Carrying a lower bound's operators from one geometry to the next: four empty orbitals and one lone pair of carbodiimide with its N1–C and C–N3 bonds stretched to 2.30 Å

Carbodiimide (CH₂N₂, SMILES N=C=N, with its heavy atoms numbered from the left), with its N1–C and C–N3 bonds stretched from 1.20 to 2.30 Å. We keep 2 electrons in 5 delocalized RHF/6-31G* orbitals, named by their main parts, and freeze the other 20. Filled in the mean field: 1 = p(C). Empty: 2 = p(N1) + p(N3) − p′(C), 3 = pz(C), 4 = pz(C) − p(N1) + p(N3), 5 = p(N1) + p(N3) + p′(C).

Let a_p and b_p remove an up and a down electron from orbital p, and E_pq = a_p†a_q + b_p†b_q. Then H = Σ h_pq E_pq + ½ Σ (pq|rs) (E_pq E_rs − δ_qr E_ps) is defined by these rounded integrals, with h_pq = h_qp and (pq|rs) = (qp|rs) = (rs|pq). Any others are set to zero. That can drop small repulsion integrals, apart from their mean field, which we add to h. With that and the rounding, this H is only a model of the active space. Energies are in millihartree.
h11 = −873, h22 = −690, h33 = −806, h44 = −455, h55 = −537, h12 = 59, h15 = 76, h25 = 221, h34 = −175
(11|11) = 506, (11|22) = 394, (11|33) = 457, (11|44) = 294, (11|55) = 389, (22|22) = 392, (22|33) = 394, (22|44) = 331, (22|55) = 386, (33|33) = 502, (33|44) = 307, (33|55) = 390, (44|44) = 382, (44|55) = 357, (55|55) = 409
(12|12) = 39, (13|13) = 27, (14|14) = 29, (15|15) = 41, (23|23) = 35, (24|24) = 105, (25|25) = 107, (34|34) = 75, (35|35) = 38, (45|45) = 140
(11|12) = −59, (11|15) = −76, (11|25) = −104, (11|34) = 88, (22|12) = −27, (22|15) = −26, (22|25) = −60, (22|34) = 35, (33|12) = −47, (33|15) = −63, (33|25) = −103, (33|34) = 102, (44|12) = 23, (44|15) = 15, (44|25) = 44, (44|34) = −34, (55|12) = −5, (55|15) = −30, (55|25) = −41, (55|34) = 20
(12|15) = 14, (12|25) = 42, (12|34) = −37, (13|23) = 4, (13|24) = −23, (13|35) = 4, (13|45) = −27, (14|23) = −23, (14|24) = 46, (14|35) = −26, (14|45) = 54, (15|25) = 48, (15|34) = −41, (23|24) = −38, (23|35) = 10, (23|45) = −54, (24|35) = −53, (24|45) = 113, (25|34) = −77, (35|45) = −51

E₀ is the lowest energy of this finite-basis H for 2 electrons with total spin 0. ⟨H⟩ is linear in the moments γ_pq = ⟨E_pq⟩ and Γ(pq|rs) = ⟨E_pq E_rs⟩ − δ_qr γ_ps, the spin-free one- and two-electron reduced density matrices (RDMs). As H is real, we can take the state to be real, with γ_pq = γ_qp and Γ(pq|rs) = Γ(rs|pq) = Γ(qp|sr). Minimizing ⟨H⟩ over all values of the moments that meet a chosen set of necessary conditions is a semidefinite program, and gives a lower bound (the variational 2-RDM method, or bootstrap).

Our operators are the excitations E_pq, the triplet excitations M_pq = √6 b_p†a_q, the singlet pairs S_pq = b_q a_p + b_p a_q, the triplet pairs T_pq = √6 a_q a_p, the hole pairs S† and T†, and c_p = √2 a_p and c†. The square roots only clear fractions. Averaging a state over all directions of its spin leaves γ and Γ unchanged, so we always do so, for trial states too. Then γ and Γ determine the averages of our operators' products.

The N-representability conditions that we impose are:
- Sum rules, two for the number of electrons and one for the total spin: Σ γ_pp = 2, Σ_r Γ(pq|rr) = γ_pq and Σ_r Γ(pr|rq) = γ_pq.
- Box bounds: 0 ≤ γ_pp ≤ 2, 0 ≤ Γ(pp|qq) ≤ 4, and any other γ is within ±1 and Γ within ±2.
- ⟨A†A⟩ ≥ 0 for each single operator A above.
- The square O†O has ⟨O†O⟩ ≥ 0 for every real combination O of the operators in a chosen basis, so that their moment matrix ⟨A†B⟩ is positive semidefinite. It has a block for each type of operator, and the constant 1 counts as type E. Complete blocks give the P (S, T), Q (S†, T†) and G (E, M) conditions. With only two electrons, P alone would already be exact.

This H is small enough to diagonalize, so we do that first. To make a trial state, we take the main kets of the exact lowest state, and optimize and round their amplitudes. This trial state, which we don't normalize, gives an upper bound. In its kets, pq creates the singlet pair a_p†b_q† + a_q†b_p†, and pp creates a_p†b_p†.
ψ = 500|11⟩ − 97|33⟩ − 74|22⟩ − 36|34⟩ − 28|55⟩ − 21|44⟩ + 16|12⟩ + 15|25⟩
Its energy is U ≈ −1253.663, and its correlation energy, counted from its first ket, is 13.7. The orbitals hold 1.86, 0.04, 0.08, 0.01 and 0.01 electrons. By the gap we mean U minus the lower bound, and by a gain or loss a rise or fall of the lower bound. We also solve with complete blocks beforehand, and use that bound and E₀ to judge our progress and decide when to stop.

We start from 15 operators, and add 26 by a quick search that, after each solve, takes the candidate with the highest estimated gain per operator. That gives this basis:
Complete blocks: S, S†
Block E: E11, E12, E15, E25, E34, E43, E44
Block M: M33, M34
Block c: c2, c5
The bound is then −1282.60.

At each step we look for single operators or small groups that would rule out the current minimizer, and shortlist them, mainly by cheap estimates that use ψ. We try each candidate by solving again, and keep the one that raises the bound most per operator. Those that we show or work through are picked afterwards: the winner, and a sample that favours large gains and violations. Choices are made before rounding, and ties or very near ties are broken arbitrarily. Gains, losses and computed bounds follow from the rounded gaps, so a very small gain or loss shows as zero. Moments, matrix entries, weights and other diagnostics are each rounded from unrounded values, so they can disagree in the last digits, or show as zero when small. Numbers are computed in floating point unless they are called proved. Proved bounds are rounded outwards, and the windows between them come from the printed numbers, as do percentages. By the minimizer we mean the optimal moments, taken near their analytic centre if they aren't unique.

In tables, O combines the new operators, and perhaps some already in the basis, so that its square has a negative average at the minimizer.

Steps 1 to 5, showing only what we keep:
step | gap | add | O | ⟨O†O⟩ | in ψ | gain
1 | 28.94 | E22 | E15 − E22 | −3.9 | 0.09 | 10.57
2 | 18.37 | 1 | E34 + 0.5 E11 − 0.8 | −0.32 | 0.055 | 8.73
3 | 9.64 | T15, T25, T34 | T34 − 0.7 T15 − 0.7 T25 | −11 | 0 | 8.07
4 | 1.567 | T12 | T12 + T15 | −0.16 | 0 | 0.838
5 | 0.729 | E21 | E12 + 0.8 E44 + 0.16 E21 | −0.017 | 0.016 | 0.287

With 7 operators added, the gap is 0.442. We stop here, and accept this gap against the 0.007 that complete blocks would leave. We try removing each operator in turn, and drop 19 that add little. We keep these, with a gap of 0.442:
Complete blocks: S
Block E: 1, E11, E12, E15, E21, E22, E25, E34, E43, E44
Block T: T12, T15, T25, T34

The dual solution is a certificate: it writes ⟨H⟩ as the bound plus nonnegative terms, such as weighted squares. A term's slack is its value in ψ, so the slacks add up to the gap and show where the bound, or ψ, falls short. In a tight certificate, an operator's square can therefore have a large weight only if the operator nearly annihilates ψ. A certificate's split into squares isn't unique, so squares that we quote in different places can come from different splits.

The sum-of-squares certificate for the conditions that we chose, rounded to rational numbers and verified in exact arithmetic, proves E₀ ≥ −1254.105. These are some of its main squares:
weight | operator | slack
190 | S25 + 0.37 S55 + 0.31 S22 + 0.3 S44 + … | 0.015
89 | S55 + 0.15 S44 + 0.09 S11 + 0.09 S33 + … | 0.035
71 | S34 − 0.45 S44 − 0.07 S12 − 0.06 S33 + … | 0.039
54 | E44 + 0.82 E25 − 0.53 E43 + 0.52 E15 + … | 0.258
Since S25 takes an electron from the nearly empty orbital 5, it nearly annihilates ψ, and its square averages to only 0.0033 there.
To see why S55 and S11 go together, note that S55|55⟩ = S11|11⟩. These kets have amplitudes −28 and 500 in ψ, so they cancel in S55 + 0.056 S11. Its square averages to 0 in ψ, against 0.012 for S55 alone.
The operator S34 − 2.5 S44 takes an electron from the combination of orbitals φ3 − 2.5φ4 (where φ_p is orbital p), which holds only 0.000 electrons. So its square averages to only 0.0040 in ψ, against 0.019 for S34 alone.

With the trial state, we have proved −1254.105 ≤ E₀ ≤ −1253.662, a window of 0.443, or 3.2% of ψ's correlation energy. Our earlier diagonalization gave E₀ ≈ −1253.670, so the lower bound is off by 0.435 and the upper by 0.008.

The next geometry: four empty orbitals and one lone pair of carbodiimide with its N1–C and C–N3 bonds stretched to 2.75 Å. The orbitals are now 1 = p(C), 2 = p(N1) + p(N3) − p′(C), 3 = pz(C) − p(N1) + p(N3), 4 = pz(C) + p(N1) − p(N3), 5 = p(N1) + p(N3) + p′(C). We number each geometry's orbitals to match the last as well as we can, by their names, integrals and mean-field density, and carry each operator over by those numbers. H now has these integrals:
h11 = −885, h22 = −580, h33 = −744, h44 = −450, h55 = −605, h12 = 47, h15 = 45, h25 = 296, h34 = −266
(11|11) = 547, (11|22) = 340, (11|33) = 438, (11|44) = 280, (11|55) = 391, (22|22) = 341, (22|33) = 339, (22|44) = 323, (22|55) = 356, (33|33) = 440, (33|44) = 312, (33|55) = 377, (44|44) = 342, (44|55) = 323, (55|55) = 389
(12|12) = 23, (13|13) = 23, (14|14) = 13, (15|15) = 23, (23|23) = 54, (24|24) = 133, (25|25) = 144, (34|34) = 121, (35|35) = 49, (45|45) = 106
(11|12) = −47, (11|15) = −45, (11|25) = −151, (11|34) = 137, (22|12) = −8, (22|15) = −6, (22|25) = −29, (22|34) = 13, (33|12) = −27, (33|15) = −28, (33|25) = −101, (33|34) = 110, (44|12) = 9, (44|25) = 34, (44|34) = −26, (55|12) = −11, (55|15) = −22, (55|25) = −70, (55|34) = 46
(12|15) = −6, (12|25) = 34, (12|34) = −31, (13|14) = 9, (13|23) = 5, (13|24) = −16, (13|35) = 5, (13|45) = −15, (14|23) = −17, (14|24) = 25, (14|35) = −15, (14|45) = 22, (15|25) = 26, (15|34) = −25, (23|24) = −69, (23|35) = 28, (23|45) = −72, (24|35) = −74, (24|45) = 110, (25|34) = −119, (35|45) = −52

As before, we first diagonalize H, solve with complete blocks, and make a trial state:
ψ = 100|11⟩ − 32|33⟩ − 19|34⟩ − 14|22⟩ − 12|44⟩ + 11|25⟩ − 11|55⟩
Its energy is U ≈ −1242.336, and its correlation energy, counted from its first ket, is 19.3. The orbitals hold 1.61, 0.05, 0.22, 0.08 and 0.04 electrons.

With the same 29 operators, the bound is −1244.007 and the gap is 1.671. This is what removing some of them would lose, for the last H and for this one:
operator | loss before | loss now
1 | 9.09 | 25.67
E21 | 0.287 | 0.077
S11 | 200.7 | 186.9
S13 | 223.6 | 138.9
S14 | 439 | 211.6
S15 | 480 | 240.0
S34 | 1187 | 1375
S35 | 629 | 739
S45 | 1045 | 1126

If a square averages to −v at the minimizer, forcing it up to zero should raise the bound by about kv²/2, where k is its stiffness. A new operator often gains more than that, since it allows other squares too. One extra solve gives the stiffness of every square: 1/k = gᵀ(∇²Φ)⁻¹g, where g is the gradient of that average with respect to the independent moments, and Φ = −μ Σ log det is the interior-point solver's barrier, summed over the blocks and scalar inequalities, at the central path's point with μ = gap/200.

Step 1. The gap is 1.671. We try 22 candidates, and show 7.
Slack in each block or other part of the certificate, leaving out any that rounds to zero: E 1.37, S 0.30.
Terms with most slack, taking at most one from each block: the square of E44 + 0.92 E25 − 0.84 E43 − 0.69 E34 + … with weight 68 has 1.00; the square of S25 − 0.5 S55 − 0.38 S11 + 0.31 S44 + … with weight 8.3 has 0.30.
add | lowest eigenvector of the enlarged matrix | eigenvalue −v | eigenvector's square in ψ | k | kv²/2 | gain
E52 | 0.6 E34 − 0.4 E52 − 0.3 E25 − 0.5 + … | −0.025 | 0.0060 | 2200 | 0.69 | 1.485
M23, M24 | 0.8 M24 − 0.5 M23 | −0.023 | 0.0012 | 3500 | 0.93 | 0.611
M23, M24, M54 | 0.8 M24 − 0.5 M23 − 0.1 M54 | −0.025 | 0.0042 | 2600 | 0.81 | 0.642
T13, T24 | 0.7 T13 + 0.7 T24 | −0.12 | 0 | 7.9 | 0.057 | 0.034
T13, T24, T45 | 0.7 T13 + 0.5 T24 + 0.5 T45 | −0.17 | 0 | 4.1 | 0.059 | 0.042
T13, T45 | 0.7 T13 + 0.7 T45 | −0.12 | 0 | 9.0 | 0.065 | 0.035
T24, T35 | 0.7 T24 + 0.7 T35 | −0.081 | 0 | 260 | 0.85 | 0.999
We keep E52. The new certificate has E52 in the square of E44 + 0.89 E25 + 0.42 E52 + 0.87 + …, with weight 46, and its cross terms with E52 supply 34 of the coefficient 144 of Γ(25|25) in ⟨H⟩.

With 1 operator added, the gap is 0.186. We stop here, and accept this gap against the 0.062 that complete blocks would leave. We try removing each operator in turn, but drop none.

The sum-of-squares certificate for the conditions that we chose, rounded to rational numbers and verified in exact arithmetic, proves E₀ ≥ −1242.522. These are some of its main squares:
weight | operator | slack
194 | S25 + 0.46 S22 + 0.39 S55 − 0.38 S34 + … | <0.0001
85 | E44 − 0.74 E43 + 0.4 E25 + 0.41 + … | 0.109
44 | S34 − 0.37 S44 − 0.24 S33 + 0.07 S11 + … | 0.0005
24 | E25 − 0.8 E34 + 0.46 E12 + 0.93 + … | 0.056
The operator S25 + 1.1 S55 takes an electron from the combination of orbitals φ2 + 1.1φ5, which holds only 0.000 electrons. So its square averages to only 0.00039 in ψ, against 0.039 for S25 alone.

With the trial state, we have proved −1242.522 ≤ E₀ ≤ −1242.335, a window of 0.187, or 1.0% of ψ's correlation energy. Our earlier diagonalization gave E₀ ≈ −1242.398, so the lower bound is off by 0.124 and the upper by 0.063.

Here is a summary, with the gap that each H has if we give it the final basis, or complete blocks:
N1–C in Å | gap at first | added | dropped | kept | gap then | with the final basis | with complete blocks
2.3 | 28.94 | 7 | 19 | 29 | 0.442 | 0.385 | 0.007
2.75 | 1.671 | 1 | 0 | 30 | 0.186 | 0.186 | 0.062